A one-dimensional cluster A₃B₂ with contact forces

The real line holds three bosons A of mass 1 and two bosons B of mass 2. H = Σpᵢ²/2mᵢ + Σgᵢⱼδ(xᵢ − xⱼ) over ten pairs (ħ = 1), where g(AA) = −2, g(AB) = −2 and g(BB) = −1. Is A₃B₂ stable, and where is the bottom E of its spectrum?

Decimal bounds, including those on the margin of stability, are rounded outwards (lower ones down, upper ones up). Percentages come from the printed bounds.

A pair of reduced mass μ has the cusp exp(−κ|x|), with κ = −μg: κ(AA) = 2 × 1/2 = 1, κ(AB) = 2 × 2/3 = 4/3 and κ(BB) = 1 × 1 = 1. So A₂ is bound at −½ × 1 × 2 = −1, AB is bound at −½ × 4/3 × 2 = −4/3 and B₂ is bound at −½ × 1 × 1 = −1/2.

Hall–Post: the internal kinetic energy is the sum of the pairs' relative ones with weights (mᵢ + mⱼ)/7, and each weight divides that pair's energy. That gives E ≥ −3 × 1/(2/7) − 6 × (4/3)/(3/7) − (1/2)/(4/7) = −721/24 ≥ −30.0417.

Barta: E is at least the least Hψ/ψ of any positive ψ. The product ψ of the ten cusps cancels every δ, and decays in each gap at the rate a = Σκ of the pairs spanning it. With vᵢ = −∂ᵢ ln ψ/mᵢ, the six orderings up to reflection have
ordering | a | v | Hψ/ψ = −Σ½mv² | probability
AAABB | 14/3, 22/3, 8, 5 | −14/3, −8/3, −2/3, 3/2, 5/2 | −98/9 − 32/9 − 2/9 − 9/4 − 25/4 = −139/6 | 0.1735
AABAB | 14/3, 22/3, 7, 5 | −14/3, −8/3, 1/6, 2, 5/2 | −98/9 − 32/9 − 1/36 − 2 − 25/4 = −409/18 | 0.1982
AABBA | 14/3, 22/3, 7, 14/3 | −14/3, −8/3, 1/6, 7/6, 14/3 | −98/9 − 32/9 − 1/36 − 49/36 − 98/9 = −481/18 | 0.2124
ABAAB | 14/3, 7, 7, 5 | −14/3, −7/6, 0, 2, 5/2 | −98/9 − 49/36 − 2 − 25/4 = −41/2 | 0.2077
ABABA | 14/3, 7, 7, 14/3 | −14/3, −7/6, 0, 7/6, 14/3 | −98/9 − 49/36 − 49/36 − 98/9 = −49/2 | 0.1113
BAAAB | 5, 7, 7, 5 | −5/2, −2, 0, 2, 5/2 | −25/4 − 2 − 2 − 25/4 = −33/2 | 0.0969
The least value, in AABBA, proves E ≥ −481/18 ≥ −26.7223. The probabilities go as 1/Πa, halved for ABABA and BAAAB with no separate mirror image, and averaging with their unrounded values gives E ≤ −22.7821.

The v need not be a gradient. Squaring ∂ᵢ + mᵢvᵢ proves E ≥ −max Σ½mv² whenever the separation speeds of two neighbours, before and after their exchange, add up to at least −2g: 4 for AA, 4 for AB and 2 for BB. The optimum rounds to this, with v reversed and negated in mirror images.
ordering | v | Σ½mv²
AAABB | −4.66, −2.66, −0.66, 1.49, 2.49 | 23.0336
AABAB | −4.58, −2.58, −0.06, 1.79, 2.75 | 22.98455
AABBA | −4.43, −2.43, 0.17, 1.17, 4.21 | 23.02475
ABAAB | −4.5, −1.58, −0.1, 1.9, 2.93 | 23.0163
ABABA | −4.37, −1.4, 0, 1.4, 4.37 | 23.0169
BAAAB | −3.08, −2, 0, 2, 3.08 | 22.9728
In AABBA, for instance, AA has 2 × 2 = 4, AB has 2.6 + 1.4 = 4 with ABABA, BB has 2 × 1 = 2 and BA has 3.04 + 0.96 = 4 with AABAB. Hence E ≥ −23.0336.

For an upper bound, let the rate in a gap depend freely on the two groups that it separates: a = 4.5 for A–A₂B₂, 5.4 for B–A₃B, 7.2 for A₂–AB₂, 7.2 for AB–A₂B and 8 for B₂–A₃.
ordering | probability, rounded to sum to 1 | v | Σ½mv² | contacts Σga
AAABB | 0.1759 | −4.5, −2.7, −0.8, 1.3, 2.7 | 23.07 | −9 − 14.4 − 16 − 5.4 = −44.8
AABAB | 0.1954 | −4.5, −2.7, 0, 1.8, 2.7 | 22.68 | −9 − 14.4 − 14.4 − 10.8 = −48.6
AABBA | 0.2345 | −4.5, −2.7, 0, 1.35, 4.5 | 25.72 | −9 − 14.4 − 7.2 − 9 = −39.6
ABAAB | 0.1954 | −4.5, −1.35, 0, 1.8, 2.7 | 20.86 | −9 − 14.4 − 14.4 − 10.8 = −48.6
ABABA | 0.1173 | −4.5, −1.35, 0, 1.35, 4.5 | 23.90 | −9 − 14.4 − 14.4 − 9 = −46.8
BAAAB | 0.0815 | −2.7, −1.8, 0, 1.8, 2.7 | 17.82 | −10.8 − 14.4 − 14.4 − 10.8 = −50.4
The unrounded entries give E ≤ −22.9048, and sums of 3, 8 and 24 such functions, with identical particles told apart and then symmetrized, give −22.9202, −22.9450 and −22.9488 (3.0 s).

Against E ≤ −22.9488, relative gaps are 31% for Hall–Post, 16% for Barta and 0.28% for the unrounded v, whose bound is −23.0126 (10 ms). Uncertified, the optimum's multipliers (and the trial state) give probability 0.255 (0.243) to AABBA, 0.195 (0.197) to AABAB and 0.182 (0.190) to ABAAB, the trial state's three likeliest orderings, while ⟨δ⟩ is 2.22 (2.20) for AA, 2.51 (2.51) for AB and 2.56 (2.62) for BB.

The same bound on the fragments gives thresholds of at least −11.6649 for B + A₃B, at least −11.3904 for A + A₂B₂, at least −6.2224 for AB + A₂B, at least −5.2163 for A₂ + AB₂ and −9/2 for B₂ + A₃. So A₃B₂ is stable, by at least 11.2839, or about 49% of |E|.